Weighted clusters for the mixed-spin (1/2, 1) XY model on a partly diamond-decorated Cairo pentagonal lattice, J = (−0.4, −0.6, −1), Δ = 0

Spins 1/2 (A and B sites) and 1 (C sites) sit on the infinite Cairo pentagonal lattice with each bond of one kind replaced by a bonded pair of sites, each joined to both its ends. Its 2D cell has ten sites (A1, A2, B1 to B4, C1 to C4), and B3(0,−1) is B3 shifted by (0,−1) cells. Each cell's 18 bonds form three symmetry classes:
class 1, J₁ = −0.4: A1–B1, A1–B2, A1–B3(0,−1), A1–B4(−1,0), A2–B1, A2–B2(1,0), A2–B3, A2–B4(0,1) (original bonds, making a connected net)
class 2, J₂ = −0.6: B1–C1, B1–C2, B2–C3, B2–C4, B3–C3, B3–C4, B4–C1, B4–C2 (making squares)
class 3, J₃ = −1: C1–C2, C3–C4 (making dimers)
H = Σ J (SˣᵢSˣⱼ + SʸᵢSʸⱼ + Δ SᶻᵢSᶻⱼ) counts each bond once, with Δ = 0 and ħ = 1. Bound the ground-state energy per site, e.

Bounds are rounded outwards (lower ones down, upper ones up), and the levels in the term-by-term sum down. Gaps and percentages come from the printed numbers.

Let t₁, t₂, t₃ be the means of ⟨SˣSˣ + SʸSʸ⟩ over each class and z₁, z₂, z₃ those of ⟨SᶻSᶻ⟩ over each class. Then e = −0.32 t₁ − 0.48 t₂ − 0.2 t₃. One bond splits by its total Sᶻ, with levels −0.2, 0.2, 0 in class 1; ±√0.18, 0 in class 2; ±√2, 0, 1, −1, 0 in class 3. Term by term, e ≥ −(4/5) × 0.2 − (4/5) × 0.4243 − (1/5) × 1.4143 = −0.7823.

Any state bounds e from above. These repeat a unit along the given cell vectors, perhaps with commuting or disjoint gates on top, so that interval arithmetic can evaluate them on the infinite lattice.
optimized unit | repeated by | e ≤
ten unentangled spins | (1,0) (0,1) | −0.52 + 10⁻⁶
ten spins with 18 commuting gates exp(−iθSᶻSᶻ), one a bond, in local axes | (1,0) (0,1) | −0.5702
one 10-site cluster | (1,0) (0,1) | −0.5851
two 10-site clusters joined by two 4-site gates | (1,1) (1,−1) | −0.5871

For Anderson's cluster bound, spread one cell's total couplings, −3.2 for t₁, −4.8 for t₂, −2 for t₃, 0 for z₁, 0 for z₂ and 0 for z₃, over the matching terms in a cluster, to make an operator W. Averaged over its symmetry copies, ⟨W⟩ = 10e in the ground state, so e ≥ λ/10 for its lowest eigenvalue λ. The weights can be tuned, and other terms added with weights that cancel over equivalent places, since neither changes that average. These are five of 38 clusters tried with tuned weights, each the best trade-off of bound and simplicity in its size range, except IV, picked as a weaker contrast:
I, B1 with its four neighbours and one further site: B1, C1, C2, B4, A1, A2
II, a class-3 bond with its two neighbours and four further sites: C1, C2, B1, B4, A1, A2, A1(1,0), A2(0,−1)
III, a class-3 bond with its two neighbours and six further sites: C1, C2, B1, B4, A1, A2, A1(1,0), A2(0,−1), B2(1,0), B3(0,−1)
IV, B1 with its four neighbours and five further sites: B1, C1, C2, B4, A1, A2, B2, B3, B2(1,0), B3(0,−1)
V, a hexagon with six of its nine neighbours and one further site: A1, B1, A2, B3, C3, B2, C4, C2, A1(0,1), A2(−1,0), B4(−1,1), B2(1,0), B3(0,−1)

The table has certified lower bounds on e, with the number of free weights in brackets. The gap is from a row's best bound to the best trial state's energy, relative to that energy's magnitude, 0.5871.
cluster | sites | bonds by class | equal weights | tuned weights | added one- and two-site terms | added three-site terms | gap | seconds
I | 6 | 2+4+1 | −0.6118 | −0.6075 (2) | none free | −0.6075 (4) | 3.5% | 0.3
II | 8 | 4+4+1 | −0.5993 | none free | −0.5990 (2) | none free | 2.0% | 0.7
III | 10 | 8+4+1 | −0.6108 | −0.5973 (2) | −0.5971 (4) | none free | 1.7% | 1
IV | 10 | 6+4+1 | −0.6189 | −0.6008 (6) | −0.6000 (14) | −0.6000 (18) | 2.2% | 2
V | 13 | 10+5+1 | −0.6178 | −0.5961 (12) | −0.5947 (48) | not run | 1.3% | 43
On V, tuned weights close 71% of the gap from −0.6178 and added one- and two-site terms 4.6%.

Number the sites of III from 1 to 10. Each row's terms share its weight evenly.
for | terms | equal weight | mean in a ground state of that W | tuned weight
t₁ | 3–5, 3–6, 4–7, 4–8 | −1.6 | 0.197 | −3
t₁ | 5–10, 6–9, 7–9, 8–10 | −1.6 | 0.348 | −0.2
t₂ | 1–3, 1–4, 2–3, 2–4 | −4.8 | 0.581 | −4.8
t₃ | 1–2 | −2 | 1.224 | −2
z₁ | 3–5, 3–6, 4–7, 4–8 | 0 | −0.018 | 0.1
z₁ | 5–10, 6–9, 7–9, 8–10 | 0 | −0.115 | −0.1
z₂ | 1–3, 1–4, 2–3, 2–4 | 0 | −0.090 | 0
z₃ | 1–2 | 0 | −0.248 | 0
Equal weights let t₁ be 0.197 on 3–5 but 0.348 on the equivalent 5–10. Tuning gives these two terms the weights −0.75 and −0.050, and both means become 0.267 in a mixture of the tuned W's lowest states. For total Sᶻ = 0, 1, 2, 3, 4, W's lowest levels are −5.9731, −5.9623, −5.8922, −5.6610, −4.8692, and no other sector goes below the least of them. With these rounded weights, interval Cholesky factorization proves W ≥ −5.9732, so e ≥ −0.5974. The table's −0.5973 comes from a separate certificate, with the weights tuned to seven decimals.

The best lower bound is the table's entry for V with added one- and two-site terms, whose certificate isn't printed. So −0.5947 ≤ e ≤ −0.5871, which is 0.0671 to 0.0747 below the unentangled state's −0.52. Quantum Monte Carlo on 1000 sites at temperature 1/20 gives an uncertified −0.5886 ± 0.0002, 80% of the way from the lower bound to the upper.
uncertified mean | optimum of cluster V | best trial state | difference × coefficient in e
t₁ | 0.2526 | 0.2279 | 0.0079
t₂ | 0.5613 | 0.5628 | −0.0007
t₃ | 1.2221 | 1.2201 | 0.0004
z₁ | −0.0330 | −0.0209 | 0.0000
z₂ | −0.0753 | −0.0757 | 0.0000
z₃ | −0.2475 | −0.2453 | 0.0000
The last column adds up to 0.0076, which is cluster V's gap.

Retuning cluster III, without added terms, at other values of Δ gives these bounds, beside some of its uncertified means:
Δ | e ≥ | z₁ | z₂ | z₃
−0.6 | −0.6611 | −0.05 | −0.07 | −0.32
−0.4 | −0.6386 | −0.05 | −0.07 | −0.29
−0.2 | −0.6173 | −0.04 | −0.07 | −0.27
0.2 | −0.5786 | −0.03 | −0.07 | −0.22
0.4 | −0.5613 | −0.03 | −0.07 | −0.20
0.8 | −0.5315 | −0.02 | −0.06 | −0.14
Used as a trial state at another Δ, the original ground state has energy e + (−0.32 z₁ − 0.48 z₂ − 0.2 z₃)(Δ), which can't be below that row's bound. Since e ≤ −0.5871, Δ = 0.8 gives 0.32 z₁ + 0.48 z₂ + 0.2 z₃ ≤ (−0.5315 + 0.5871)/(−0.8) ≤ −0.069 and Δ = −0.6 gives 0.32 z₁ + 0.48 z₂ + 0.2 z₃ ≥ (−0.6611 + 0.5871)/0.6 ≥ −0.124.